Completing the square for HeH₄⁵⁺ as a centred square

Nucleus 1 (charge 2) is at (0,0,0); nuclei 2–5 (charge 1) are at height z = 0, 2 from the z axis, at azimuths 0°, 90°, 180° and 270°. They are held fixed. An electron in ℝ³, at distances r₁, …, r₅ from them, has H = −½Δ − 2/r₁ − 1/r₂ − 1/r₃ − 1/r₄ − 1/r₅ in atomic units. We bound its ground energy E from below by an inequality that holds point by point.

Bounds are rounded outwards (lower ones down, upper ones up), and the proved floor on W also leaves a small margin. Gaps, and the percentages of them closed, come from the printed numbers.

For any real vector field F, ‖∇ψ + Fψ‖² ≥ 0 shows that E is at least the infimum of W = V + ½div F − ½|F|², V being H's potential. With unit vectors uᵢ pointing away from the nuclei, div uᵢ = 2/rᵢ. So F = 2u₁ + u₂ + u₃ + u₄ + u₅ cancels V exactly, but reaches |F| = 6 far away and proves only E ≥ −18.

The point group D₄h makes the sites within {2–5} equivalent. The distances are
site | to 1 | to 2 | to 3 | to 4 | to 5
1 | 0 | 2 | 2 | 2 | 2
2 | 2 | 0 | 2.83 | 4 | 2.83

Keep those cusps but let F = Σ fᵢuᵢ weaken with tᵢ = rᵢ/(rᵢ + 2). Then V + ½div F = Σ [(fᵢ − Zᵢ)/rᵢ + ½uᵢ·∇fᵢ], Zᵢ being the charges. Tuning the coefficients, and then searching among round ones nearby, gives
f₁ = 2 − 0.8t₁ + 3.2t₁² + 3.7t₁(t₂+t₃+t₄+t₅),
f₂ = 1 − 3.3t₂ − 5.1t₂² + 2.1t₂t₁ + 1.3t₂(t₃+t₅) − 1.4t₂t₄,
and the others by symmetry. Far away every t is 1, so Σ fᵢ = 19.2 + 4×(−4.1) = 2.8 and W = −3.92. At some nearer points, in floating point, with W from the two rounded columns before it:
point | all tᵢ | all fᵢ | V + ½div F | ½F² | W
midway 1–2 | 0.33 0.33 0.53 0.60 0.53 | 4.54 −0.26 −1.54 −1.85 −1.54 | −2.449 | 1.225 | −3.674
midway 2–3 | 0.41 0.41 0.41 0.61 0.61 | 5.36 −0.68 −0.68 −1.94 −1.94 | −2.297 | 1.795 | −4.092
2 beyond 2, seen from the centroid | 0.67 0.50 0.69 0.75 0.69 | 9.38 −0.85 −2.29 −2.47 −2.29 | −1.150 | 1.912 | −3.062
At a nucleus W stays finite, but can depend on the direction of approach: −4.07 at 1 and −3.25 ± 0.66 at 2. The lowest value that a search finds is −4.0932, at the distances 1.5, 1.4, 3.2, 3.2, 1.4 from the nuclei. Points prove nothing between them, so interval arithmetic covers space, up to symmetry, with about 400000 boxes, and proves W ≥ −4.095 in all of them and beyond. Hence E ≥ −4.095.

W is concave in the coefficients, so tuning them is a convex problem. The proved floors below come from unrounded coefficients, tuned with a penalty on their size and a margin far away to spare boxes; the last column is the optimum without those, on sample points and uncertified. If ten million boxes give no proof, the penalty is raised, and the table counts only the last try. Gaps are measured from the top of −4.0083 ≤ E ≤ −3.9989, which 20 Sturmian shells give in 1.0 s.
terms in fᵢ | coefficients | E ≥ | gap/(−E) | boxes | time | optimum
tᵢ | 2 | −5.15 | 29% | 2000 | 0.3 s | −5.11
up to tᵢ² | 4 | −4.84 | 21% | 4000 | 0.2 s | −4.81
up to tᵢ⁴ | 8 | −4.16 | 4.0% | 700000 | 1.1 s | −4.10
up to tᵢ², tᵢtⱼ | 8 | −4.049 | 1.3% | 5000000 | 16 s | −4.048
up to tᵢ³, tᵢtⱼ | 10 | −4.048 | 1.2% | 9000000 | 29 s | −4.046
up to tᵢ⁴, tᵢtⱼ, tᵢ²tⱼ, tᵢtⱼ² | 20 | −4.024 | 0.63% | 2000000 | 5.3 s | −4.008

From the optimum −4.81, two more powers of tᵢ close 88% of the gap, and the products tᵢtⱼ instead close 94%. Leaving out one product and its symmetric partners lowers the optimum −4.048 to −4.133 for t₁t₂ (2 apart) and −4.077 for t₂t₃ (2.83 apart), but widens the fourth row's optimal gap by under a fifth for t₂t₄ (4 apart).